Order of two Bloch levels at k = (1/2, 1/2, 0) in a body-centred tetragonal lattice with space group I4/mmm

A particle in the infinite continuum has H = −∇² + V, with

V = −0.3 C₁
C₁ = cos x cos z + cos y cos z

The coordinates are the phases bᵢ·r of the conventional cell's reciprocal basis, so ∇² = ∂x² + ∂y² + 0.75∂z², with energies in units of ħ²b₁²/2m. Reciprocal vectors G = (h, j, l) have integer entries with h + j + l even, and |G|² = h² + j² + 0.75l².

At Bloch vector k = (1/2, 1/2, 0), sector A is even under (x, y, z) → (−y, −x, z), (−y, −x, −z) and (y, x, z). Sector B is even under (y, x, z) and (x, y, −z), and odd under (−y, −x, z). Bound their lowest levels, E_A and E_B, and Δ = E_B − E_A.

Bounds are rounded outwards (lower ones down, upper ones up). Percentages and bounds on Δ come from the printed numbers.

Term by term, V ≥ v = −(0.3×2) = −0.6.

Sector A has symmetrized waves of kinetic energy 0.5, 1.25, 2.5, …, of which six are needed.

function | kinetic energy t | mean square
f₁ = cos(x/2 + y/2) | 0.5 | 1/2
f₂ = cos(x/2 − y/2) cos z | 1.25 | 1/4
f₃ = cos(3x/2 − y/2) + cos(x/2 − 3y/2) | 2.5 | 1
f₄ = cos(3x/2 + y/2) cos z + cos(x/2 + 3y/2) cos z | 3.25 | 1/2
f₅ = cos(x/2 + y/2) cos 2z | 3.5 | 1/4
f₆ = cos(3x/2 − y/2) cos 2z + cos(x/2 − 3y/2) cos 2z | 5.5 | 1/2

C₁f₁ = f₂ + (1/2) f₄
Vf₁ = −0.3 f₂ − 0.15 f₄
C₁f₂ = (1/2) f₁ + (1/4) f₃ + (1/2) f₅ + (1/4) f₆
Vf₂ = −0.15 f₁ − 0.075 f₃ − 0.15 f₅ − 0.075 f₆

So f₁ has energy θ = 0.5, and squared couplings (after normalization) w₂ = 0.3²/2 = 0.045 and w₄ = 0.15² = 0.0225. Orthogonal to f₁ and f₂, H ≥ t + v ≥ 2.5 − 0.6 = 1.9. So E = 0.432 is a lower bound if the Schur complement of H − E on f₁ and f₂ is nonnegative. Each other function lowers that by at most the product of its couplings over t + v − E, which leaves 1/2 × [[a, b], [b, c]], with
a = 0.068 − 0.0225/2.218 ≥ 0.0578
c = 0.409 − 0.01125/1.468 − 0.01125/2.468 − 0.005625/4.468 ≥ 0.3955
b = −0.15
As a > 0 and ac ≥ b², E_A ≥ 0.432. From above, f₁ + u f₂ has energy (0.5 − 0.3 u + 0.625 u²)/(1 + 0.5 u²), and u = 0.37 gives E_A ≤ 0.445.

Sector B starts at t = 0.5, 2.5, 3.25, …, of which nine are needed.

function | t | mean square
g₁ = sin(x/2 + y/2) | 0.5 | 1/2
g₂ = sin(3x/2 − y/2) − sin(x/2 − 3y/2) | 2.5 | 1
g₃ = sin(3x/2 + y/2) cos z + sin(x/2 + 3y/2) cos z | 3.25 | 1/2
g₄ = sin(x/2 + y/2) cos 2z | 3.5 | 1/4
g₅ = sin(3x/2 + 3y/2) | 4.5 | 1/2
g₆ = sin(3x/2 − y/2) cos 2z − sin(x/2 − 3y/2) cos 2z | 5.5 | 1/2
g₇ = sin(5x/2 + y/2) + sin(x/2 + 5y/2) | 6.5 | 1
g₈ = sin(3x/2 + 3y/2) cos 2z | 7.5 | 1/4
g₉ = sin(5x/2 + y/2) cos 2z + sin(x/2 + 5y/2) cos 2z | 9.5 | 1/2

C₁g₁ = (1/2) g₃
Vg₁ = −0.15 g₃
C₁g₃ = (1/2) g₁ + (1/4) g₂ + (1/2) g₄ + (1/2) g₅ + (1/4) g₆ + (1/4) g₇ + (1/2) g₈ + (1/4) g₉
Vg₃ = −0.15 g₁ − 0.075 g₂ − 0.15 g₄ − 0.15 g₅ − 0.075 g₆ − 0.075 g₇ − 0.15 g₈ − 0.075 g₉

Here θ = 0.5, and w₃ = 0.15² = 0.0225. Keeping g₁ and g₃, with E = 0.4917 below 2.5 − 0.6:
a = 0.0083
c = 2.7583 − 0.01125/1.4083 − 0.01125/2.4083 − 0.0225/3.4083 − 0.005625/4.4083 − 0.01125/5.4083 − 0.01125/6.4083 − 0.005625/8.4083 ≥ 2.73325
b = −0.15
As a > 0 and ac ≥ b², E_B ≥ 0.4917. From above, g₁ + u g₃ has energy (0.5 − 0.3 u + 3.25 u²)/(1 + u²), and u = 0.054 gives E_B ≤ 0.4919.

So far 0.0467 ≤ Δ ≤ 0.0599, which already puts A lower. Now let P project on a sector's n functions of least kinetic energy, listed above or not. Ritz's upper bound ignores the rest. Schur's lower bound keeps the couplings to them, but lowers V to −0.6 among them. Aronszajn's lowers W = V + 0.6 ≥ 0 to WP(PWP)⁻¹PW, and also bounds the second level, which Temple's inequality needs.

sector | n | Ritz (upper) | Schur | Aronszajn | Temple | (upper − best lower)/splitting | time
A | 1 | 0.50 | 0.34 | 0.36 | 0.30 | 246% | 5 ms
A | 3 | 0.444 | 0.432 | 0.433 | 0.414 | 19% | 5 ms
A | 7 | 0.43511 | 0.43486 | 0.43487 | 0.43382 | 0.42% | 5 ms
A | 16 | 0.43489476 | 0.43489468 | 0.43489468 | 0.43489386 | 0.00014% | 5 ms
B | 1 | 0.500 | 0.489 | 0.489 | 0.483 | 19% | 4 ms
B | 3 | 0.491826 | 0.491775 | 0.491776 | 0.491725 | 0.088% | 5 ms
B | 7 | 0.4917892 | 0.4917817 | 0.4917818 | 0.4917635 | 0.013% | 4 ms
B | 17 | 0.49178235 | 0.49178234 | 0.49178234 | 0.49178232 | 1.8×10⁻⁵% | 6 ms

Hence 0.05688758 ≤ Δ ≤ 0.05688767, and A is lower. Among all the levels at this k (uncertified), E_A is band 1 and E_B is band 2.

First-order perturbation theory gives Δ = 0, missing the splitting. Second order gives 0.5 − 0.045/0.75 − 0.0225/2.75 ≈ 0.431818 for A, which is provably too low, by about 5.4% of |Δ|. For B it gives 0.5 − 0.0225/2.75 ≈ 0.491818, which is provably too high, by about 0.063% of |Δ|.

Against E_B ≈ 0.491782344 (from a more precise calculation), at n = 7 the Ritz value, 0.491789101, is 0.000006757 too high and the Schur bound, 0.491781784, is 0.000000560 too low. The omitted part of the state has mean kinetic energy 8.0 and mean potential −0.04 (uncertified), where the bound assumes −0.6. Giving every omitted function the least of their kinetic energies, 7.25, makes the Schur bound 0.491780829, which multiplies its error by 2.7.